Anticommutators of three-fermion operators for the Hubbard model on an open ladder of three rungs

The number of electrons is free. H is the hopping below for each spin, plus U(n↑ − ½)(n↓ − ½) on each site. Enclose the lowest eigenvalue E₀ for
  (a) the hopping (−4c₁†c₂ − 3c₁†c₃ − 3c₂†c₄ − 3c₃†c₄ − 3c₃†c₅ − 3c₄†c₆ − 4c₅†c₆ + h.c.), with U = 32
  (b) the hopping (−4c₁†c₂ − c₁†c₃ − c₂†c₄ − c₃†c₄ − c₃†c₅ − c₄†c₆ − 4c₅†c₆ + h.c.), with U = 8, 8, 24, 24, 8, 8 site by site
  (c) the hopping (−2c₁†c₂ − c₁†c₃ − c₂†c₄ − 4c₃†c₄ − c₃†c₅ − c₄†c₆ − 2c₅†c₆ + h.c.), with U = 32
  (d) the hopping (−2c₁†c₂ − c₁†c₃ − c₂†c₄ − 2c₃†c₄ − c₃†c₅ − c₄†c₆ − 2c₅†c₆ + h.c.), with U = 16

Bounds are rounded outwards (lower ones down, upper ones up). Percentages come from the rounded numbers as printed.

(a) For the annihilator χ of one site and spin, let ζ = 2n − 1 for the opposite spin there. Let η be (U/8)ζχ plus each neighbour's annihilator times a share of that bond's hopping. Then η†η + ηη† is the number r², the sum of the squared coefficients. With A = rχ + η and B = rχ − η, A†A + BB† = 2r(r + K), where K is the site's shares of the bonds plus half its interaction. So K ≥ −r. Take
  at c₁, η = 4ζc₁ − 2c₂ − (3/2)c₃, r² = 16 + 4 + 9/4 = 89/4
  at c₂, η = 4ζc₂ − 2c₁ − (3/2)c₄, r² = 16 + 4 + 9/4 = 89/4
  at c₃, η = 4ζc₃ − (3/2)c₁ − (3/2)c₄ − (3/2)c₅, r² = 16 + 9/4 + 9/4 + 9/4 = 91/4
  at c₄, η = 4ζc₄ − (3/2)c₂ − (3/2)c₃ − (3/2)c₆, r² = 16 + 9/4 + 9/4 + 9/4 = 91/4
  at c₅, η = 4ζc₅ − (3/2)c₃ − 2c₆, r² = 16 + 9/4 + 4 = 89/4
  at c₆, η = 4ζc₆ − (3/2)c₄ − 2c₅, r² = 16 + 9/4 + 4 = 89/4
Each bond's two shares add up to its hopping, so H is the sum of the K over sites and spins, and E₀ ≥ −2(√89/2 + √89/2 + √91/2 + √91/2 + √89/2 + √89/2) = −4√89 − 2√91 ≥ −56.8148.

For an upper bound, use a product of dimers, between which hopping has mean 0. A dimer with hopping t and repulsions U and U′ has the ground-state energy −√(4t² + (U + U′)²/16), and a lone electron has −U/4. Take the dimers 1–2, 3–4 and 5–6. Then E₀ ≤ −√(64 + 256) − √(36 + 256) − √(64 + 256) = −16√5 − 2√73 ≤ −52.8650.

Hence −56.8148 ≤ E₀ ≤ −52.8650, a gap of 81% of the trial energy's depth below the level of separate atoms (at −48). Numerically (uncertified) E₀ ≈ −54.3965, so the lower bound has 61% of the slack.

(b) Take
  at c₁, η = ζc₁ − 2c₂ − (1/2)c₃, r² = 1 + 4 + 1/4 = 21/4
  at c₂, η = ζc₂ − 2c₁ − (1/2)c₄, r² = 1 + 4 + 1/4 = 21/4
  at c₃, η = 3ζc₃ − (1/2)c₁ − (1/2)c₄ − (1/2)c₅, r² = 9 + 1/4 + 1/4 + 1/4 = 39/4
  at c₄, η = 3ζc₄ − (1/2)c₂ − (1/2)c₃ − (1/2)c₆, r² = 9 + 1/4 + 1/4 + 1/4 = 39/4
  at c₅, η = ζc₅ − (1/2)c₃ − 2c₆, r² = 1 + 1/4 + 4 = 21/4
  at c₆, η = ζc₆ − (1/2)c₄ − 2c₅, r² = 1 + 1/4 + 4 = 21/4
So E₀ ≥ −2(√21/2 + √21/2 + √39/2 + √39/2 + √21/2 + √21/2) = −4√21 − 2√39 ≥ −30.8203.

Take the dimers 1–2, 3–4 and 5–6. Then E₀ ≤ −√(64 + 16) − √(4 + 144) − √(64 + 16) = −8√5 − 2√37 ≤ −30.0540.

Hence −30.8203 ≤ E₀ ≤ −30.0540, a gap of 7.6% of the trial energy's depth below the level of separate atoms (at −20). Numerically E₀ ≈ −30.2528, so the lower bound has 74% of the slack.

(c) Take
  at c₁, η = 4ζc₁ − c₂ − (1/2)c₃, r² = 16 + 1 + 1/4 = 69/4
  at c₂, η = 4ζc₂ − c₁ − (1/2)c₄, r² = 16 + 1 + 1/4 = 69/4
  at c₃, η = 4ζc₃ − (1/2)c₁ − 2c₄ − (1/2)c₅, r² = 16 + 1/4 + 4 + 1/4 = 41/2
  at c₄, η = 4ζc₄ − (1/2)c₂ − 2c₃ − (1/2)c₆, r² = 16 + 1/4 + 4 + 1/4 = 41/2
  at c₅, η = 4ζc₅ − (1/2)c₃ − c₆, r² = 16 + 1/4 + 1 = 69/4
  at c₆, η = 4ζc₆ − (1/2)c₄ − c₅, r² = 16 + 1/4 + 1 = 69/4
So E₀ ≥ −2(√69/2 + √69/2 + √82/2 + √82/2 + √69/2 + √69/2) = −4√69 − 2√82 ≥ −51.3373.

Take the dimers 1–2, 3–4 and 5–6. Then E₀ ≤ −√(16 + 256) − √(64 + 256) − √(16 + 256) = −8√5 − 8√17 ≤ −50.8733.

Hence −51.3373 ≤ E₀ ≤ −50.8733, a gap of 16% of the trial energy's depth below the level of separate atoms (at −48). Numerically E₀ ≈ −50.9873, so the lower bound has 75% of the slack.

(d) Take
  at c₁, η = 2ζc₁ − c₂ − (1/2)c₃, r² = 4 + 1 + 1/4 = 21/4
  at c₂, η = 2ζc₂ − c₁ − (1/2)c₄, r² = 4 + 1 + 1/4 = 21/4
  at c₃, η = 2ζc₃ − (1/2)c₁ − c₄ − (1/2)c₅, r² = 4 + 1/4 + 1 + 1/4 = 11/2
  at c₄, η = 2ζc₄ − (1/2)c₂ − c₃ − (1/2)c₆, r² = 4 + 1/4 + 1 + 1/4 = 11/2
  at c₅, η = 2ζc₅ − (1/2)c₃ − c₆, r² = 4 + 1/4 + 1 = 21/4
  at c₆, η = 2ζc₆ − (1/2)c₄ − c₅, r² = 4 + 1/4 + 1 = 21/4
So E₀ ≥ −2(√21/2 + √21/2 + √22/2 + √22/2 + √21/2 + √21/2) = −4√21 − 2√22 ≥ −27.7112.

Take the dimers 1–2, 3–4 and 5–6. Then E₀ ≤ −√(16 + 64) − √(16 + 64) − √(16 + 64) = −12√5 ≤ −26.8328.

Hence −27.7112 ≤ E₀ ≤ −26.8328, a gap of 31% of the trial energy's depth below the level of separate atoms (at −24). Numerically E₀ ≈ −27.0523, so the lower bound has 75% of the slack.